Two strictly correlated electrons in a harmonic wire

On a continuous line, ρ is the density of oscillator levels of unit length, occupied by 1 in n = 0 and 1 in n = 1. Pairs at distance d repel with w = 1/d. V is the least mean repulsion of any plan, a joint distribution of the two positions with density ρ.

Bounds on the repulsion are rounded outwards (lower ones down, upper ones up). Gaps come from the printed numbers.

Let N(x) be the mean number to the left of x. For falling, convex w, Seidl's plan is optimal (Colombo, De Pascale and Di Marino): draw t uniformly from (0, 1), and put the electrons where N(x) = t and t + 1. It keeps the count in every interval as steady as whole numbers allow. Here the electrons' territories meet at x = 0.00.

To bound its energy, cut t into K equal slices. Since w is convex, a pair's mean repulsion in a slice is at least w at its mean distance (Jensen), and at most the chord of w there, drawn across all distances that the positions' ranges allow (w at the least, if they are unbounded). For K = 5, with the chords from unrounded positions:
t | ranges of the positions | mean positions | repulsion ≥ | ≤
0 to 0.2 | −∞ to −1.30, 0.00 to 0.34 | −1.652, 0.174 | 0.547 | 0.768
0.2 to 0.4 | −1.30 to −0.94, 0.34 to 0.65 | −1.113, 0.498 | 0.620 | 0.648
0.4 to 0.6 | −0.94 to −0.65, 0.65 to 0.94 | −0.7946, 0.7946 | 0.629 | 0.652
0.6 to 0.8 | −0.65 to −0.34, 0.94 to 1.30 | −0.498, 1.113 | 0.620 | 0.648
0.8 to 1 | −0.34 to 0.00, 1.30 to ∞ | −0.174, 1.652 | 0.547 | 0.768

Averaging over the slices, with the last upper bound standing for V in gap/V:
K | V ≥ | V ≤ | gap/V | time
1 | 0.590 | no bound | – | <0.01 s
2 | 0.590 | 1.260 | 112% | <0.01 s
5 | 0.5926 | 0.6968 | 17% | 0.01 s
20 | 0.5951 | 0.6052 | 1.7% | 0.04 s
100 | 0.59553 | 0.59648 | 0.16% | 0.2 s
500 | 0.595585 | 0.595700 | 0.019% | 0.8 s

The dual certificate is the Kantorovich potential u, whose slope at x is the leftward force from the other electron when one is at x. With u(−∞) = 0, uncertified and from unrounded positions:
x | ρ | N(x) | the other | u′ | u
−2 | 0.093 | 0.025 | 0.0 | 0.239 | 0.498
−1.75 | 0.19 | 0.060 | 0.1 | 0.291 | 0.564
−1.5 | 0.33 | 0.123 | 0.2 | 0.340 | 0.643
−1.25 | 0.49 | 0.225 | 0.4 | 0.375 | 0.733
−1 | 0.62 | 0.365 | 0.6 | 0.393 | 0.829
−0.75 | 0.68 | 0.530 | 0.8 | 0.396 | 0.928
−0.5 | 0.66 | 0.699 | 1.1 | 0.387 | 1.026
−0.25 | 0.60 | 0.856 | 1.4 | 0.350 | 1.120
0.25 | 0.60 | 1.144 | −1.4 | −0.350 | 1.120
0.5 | 0.66 | 1.301 | −1.1 | −0.387 | 1.026
0.75 | 0.68 | 1.470 | −0.8 | −0.396 | 0.928
1 | 0.62 | 1.635 | −0.6 | −0.393 | 0.829
1.25 | 0.49 | 1.775 | −0.4 | −0.375 | 0.733
1.5 | 0.33 | 1.877 | −0.2 | −0.340 | 0.643
1.75 | 0.19 | 1.940 | −0.1 | −0.291 | 0.564
2 | 0.093 | 1.975 | 0.0 | −0.239 | 0.498